Weighted cluster bounds for the Hubbard model on the three-leg ladder at n = 4/9

Spin-½ electrons move on an infinite one-dimensional lattice with sites A, B and C in each cell. Each cell's bonds, with the far end's cell offset in brackets, are of three types:
  α (legs): A–A(1), C–C(1), with t = 1
  β (legs): B–B(1), with t = 1
  γ (rungs): A–B, B–C, with t = 1.5
Coordination numbers are 3 for A and C, and 4 for B.

  H = −Σ_bonds t T_ij + Σ_sites U d_i,

with T_ij = Σ_σ (c†_iσ c_jσ + h.c.), n_i = n_i↑ + n_i↓ and d_i = n_i↑ n_i↓. Here U = 6. There are n = 4/9 electrons per site, or 4/3 per cell, and e is the ground-state energy per site. How well do clusters of 2 to 7 sites, and stars, bound e from below?

Bounds are rounded outwards (lower ones down, upper ones up), and levels are rounded down unless marked “about”. Unless stated otherwise, gaps and percentages come from the printed numbers.

Single bonds. Sharing each site's terms equally among its bonds writes H − μ Σ n_i, with μ = −3, as a sum of two-site operators h.
  α, 2 per cell (1 = A, 2 = A): h = −T_12 + 2(d_1 + d_2) + (n_1 + n_2). With N = 0 to 4 electrons the lowest levels are 0, 0, 3 − √5 ≥ 0.7639, 4 and 8.
  β, 1 per cell (1 = B, 2 = B): h = −T_12 + 1.5(d_1 + d_2) + 0.75(n_1 + n_2). The levels are 0, −0.25, 2.25 − 0.25√73 ≥ 0.1139, 2.75 and 6.
  γ, 2 per cell (1 = A, 2 = B): h = −1.5 T_12 + 2 d_1 + 1.5 d_2 + n_1 + 0.75 n_2. The levels are 0, 0.875 − 0.125√145 ≥ −0.6302, −0.5226, 4.375 − 0.375√17 ≥ 2.8288 and 7.
A cell has ⟨Σ n_i⟩ = 4/3, so e ≥ [2 × (0) − 0.25 + 2 × (−0.6302) − 3 × 4/3]/3 = −1.8368.

Stars. Give each site its own terms, with μ = −0.8, and half of each of its bonds. Its neighbours then enter through a single orbital 2, with hopping ½√(Σt²).
  A and C: Σt² = 2 × 1² + 1.5², so h = −√1.0625 T_12 + 6 d_1 + 0.8 n_1, with lowest levels 0, 0.4 − 0.05√489 ≥ −0.7057, −1.2050, 4.2 − 0.15√561 ≥ 0.6471 and 7.6 for N = 0 to 4.
  B: Σt² = 2 × 1² + 2 × 1.5², so h = −√1.625 T_12 + 6 d_1 + 0.8 n_1, with lowest levels 0, 0.4 − 0.05√714 ≥ −0.9361, −1.5934, 4.2 − 0.15√586 ≥ 0.5688 and 7.6 for N = 0 to 4.
So e ≥ [2 × (−1.2050) − 1.5934 − 0.8 × 4/3]/3 ≥ −1.6901.

Upper bounds come from trial states. Uncorrelated sites, filled at random so as to minimize just the on-site terms, have energy 0. A Hartree–Fock state (local spins up to 0.14, a net spin of 0.07 per site) gives e ≤ −1.0670. Matrix-product states of bond dimension 16, 40 and 100 give e ≤ −1.1296, −1.1538 and −1.1642. A gap is the distance from a lower bound to −1.1642, relative to the energy 1.1642 gained over the uncorrelated sites.

Anderson's clusters. Averaging a ground state over the lattice's symmetries keeps its energy and gives equivalent terms equal means. The equivalent sites are A ~ C. So if a cluster operator h has the same total coefficient, for each type of term, as one cell of H − μ Σ n_i, then 3e − (4/3)μ = ⟨h⟩, which is at least the lowest level λ of h over all sectors of particle number and Sᶻ. Each bound has its own best μ, and a cluster's means refer to a mixture of the lowest states of h with the right density. Several clusters (I, II, …) may share h, and then their λ add. In equal sharing, each of them counts once for every symmetric copy that it has per cell. The table gives the lower bound on e when each total is shared equally, and when the shares are optimized. Sites are named by position, so B1 is site B of cell 1.
row | sites | shape | bonds | largest sector | equal weights | optimized | gap | seconds
(a) | A0 B0 A1; A0 B0 B1 | path; path | 1α 1γ; 1β 1γ | 9 | −1.7365 | −1.6451 | 41% | 0.2
(b) | A0 B0 A1 B1 | 4-ring | 1α 1β 2γ | 36 | −1.6190 | −1.6190 | 39% | <0.1
(c) | A0 B0 C0 A1 B1 | 4-ring, one dangling site | 1α 1β 3γ | 100 | −1.6048 | −1.5233 | 31% | 0.2
(d) | A0 B0 A1 B1 A2 | 4-ring, one dangling site | 2α 1β 2γ | 100 | −1.5880 | −1.5239 | 31% | 0.2
(e) | A0 B0 C0 A1 B1 C1 | two 4-rings | 2α 1β 4γ | 400 | −1.4236 | −1.4236 | 22% | 0.2
(f) | A0 A1 B1 A2 B2 A3 | 4-ring, two dangling sites | 3α 1β 2γ | 400 | −1.5795 | −1.4833 | 27% | 0.3
(g) | A0 B0 C0 A1 B1 C1 B2 | two 4-rings, one dangling site | 2α 2β 4γ | 1225 | −1.3977 | −1.3364 | 15% | 1
(h) | A0 B0 A1 B1 C1 A2 B2 | two 4-rings, one dangling site | 2α 2β 4γ | 1225 | −1.3822 | −1.3121 | 13% | 1

Number the sites as listed, from 1. Row (a) has bonds α 13, γ 12 in I and β 23, γ 12 in II. Its optimized weights, at μ = −2.69, round to
  h on I = −2 T_13 − 1.84 T_12 + 6.83 d_1 + 2.84 d_3 + 1.76 d_2 + 3.08 n_1 + 1.34 n_3 + 0.87 n_2.
  h on II = −T_23 − 1.16 T_12 + 2.33 d_1 + 2.84 d_2 + 1.4 d_3 + 0.96 n_1 + 1.24 n_2 + 0.58 n_3.
With 0, 1, 2, … electrons the lowest levels are about 0.00, −0.805, −0.805, 1.11, 4.18, 11.10, 22.01 on I; 0.00, −0.544, −0.543, 0.74, 2.89, 7.00, 12.13 on II. The proved minima give e ≥ [−0.8054 − 0.5442 − 2.69 × 4/3]/3 ≥ −1.6455. A separate certificate, not shown, has less rounded coefficients, and its own minima over all particle numbers give −1.6451.

Row (c) has bonds α 14, β 25, γ 12 23 45. Its optimized weights, at μ = −1.21, round to
  h = −2 T_14 − T_25 − 1.43 T_12 − 1.19 T_23 − 0.38 T_45 + 6.39 d_1 + 1.95 d_3 + 3.66 d_4 + 4.71 d_2 + 1.29 d_5 + 1.45 n_1 + 0.11 n_3 + 0.86 n_4 + 1.23 n_2 − 0.02 n_5.
The levels are about 0.00, −1.74, −2.956, −2.957, −2.44, −1.32, 0.11, 3.59, 8.53, 15.91, 25.26. The proved minimum gives e ≥ [−2.9569 − 1.21 × 4/3]/3 ≥ −1.5235. A separate certificate with less rounded coefficients gives −1.5233.

Row (f) has bonds α 12 24 46, β 35, γ 23 45. Its optimized weights, at μ = −1.57, round to
  h = −1.31(T_12 + T_46)/2 − 0.69 T_24 − T_35 − 3(T_23 + T_45)/2 + 0.95(d_1 + d_6)/2 + 11.05(d_2 + d_4)/2 + 6(d_3 + d_5)/2 + 0.41(n_1 + n_6)/2 + 2.73(n_2 + n_4)/2 + 1.57(n_3 + n_5)/2.
The levels are about 0.00, −1.43, −2.357, −2.356, −2.22, −1.73, −1.10, 0.49, 2.41, 6.61, 11.72, 19.14, 27.42. The proved minimum gives e ≥ [−2.3574 − 1.57 × 4/3]/3 ≥ −1.4836. A separate certificate with less rounded coefficients gives −1.4833.

Row (h) has bonds α 13 36, β 24 47, γ 12 34 45 67. In its certificate, at μ = −1.07, h is the sum over rows of the coefficient times the average of the operators.
operators | equal share | mean at equal shares (uncertified) | optimized coefficient, rounded
T_ij on γ bonds, total −3:
  T_12, T_67 | 1/2 | 0.90 | −0.59
  T_34 | 1/4 | 0.90 | −1.41
  T_45 | 1/4 | 0.54 | −1
d_i on A and C, total 12:
  d_1, d_6 | 1/2 | 0.02 | 3.66
  d_3 | 1/4 | 0.03 | 6.74
  d_5 | 1/4 | 0.001 | 1.6
d_i on B, total 6:
  d_2, d_7 | 2/3 | 0.01 | 0.98
  d_4 | 1/3 | 0.03 | 5.02
n_i on A and C, total 2.14:
  n_1, n_6 | 1/2 | 0.49 | 0.66
  n_3 | 1/4 | 0.53 | 1.29
  n_5 | 1/4 | 0.18 | 0.19
n_i on B, total 1.07:
  n_2, n_7 | 2/3 | 0.48 | 0.24
  n_4 | 1/3 | 0.51 | 0.83
The terms that leave no choice add −2(T_13 + T_36)/2 − (T_24 + T_47)/2.
The levels are about 0.00, −1.49, −2.484, −2.510, −2.508, −2.36, −1.89, −1.29, −0.48, 0.75, 2.76, 5.43, 8.69, 15.42, 24.42. The proved minimum gives e ≥ [−2.5101 − 1.07 × 4/3]/3 ≥ −1.3123. A separate certificate with less rounded coefficients gives −1.3121. Equal weights let ⟨T_34⟩ exceed ⟨T_45⟩ by 0.36, and the optimum brings both to about 0.78.

Reweighting (h) gains 0.0701, or 32% of its gap at equal weights. By the unrounded bounds of separate runs, reweighting only n_i gives 54% of that gain, only d_i gives 32% and only T_ij gives 27%. Reweighting all but n_i gives 70%, all but d_i gives 68% and all but T_ij gives 68%.

The gap 0.1479 of (h) splits among the terms of H by the difference of their uncertified means:
term | coefficient per site | mean in the bound | in the best trial state | part of the gap
T_ij on α bonds | −2/3 | 0.6595 | 0.5582 | 0.068
T_ij on β bonds | −1/3 | 0.5598 | 0.5450 | 0.005
T_ij on γ bonds | −1 | 0.7845 | 0.7083 | 0.076
d_i on A and C | 4 | 0.0131 | 0.0124 | −0.003
d_i on B | 2 | 0.0232 | 0.0242 | 0.002

Result: −1.3121 ≤ e ≤ −1.1642, a gap of 13%. The lower bound comes from the separate certificate for row (h). The best mean-field energy found, −1.0670, is too high by 0.0972 to 0.2451.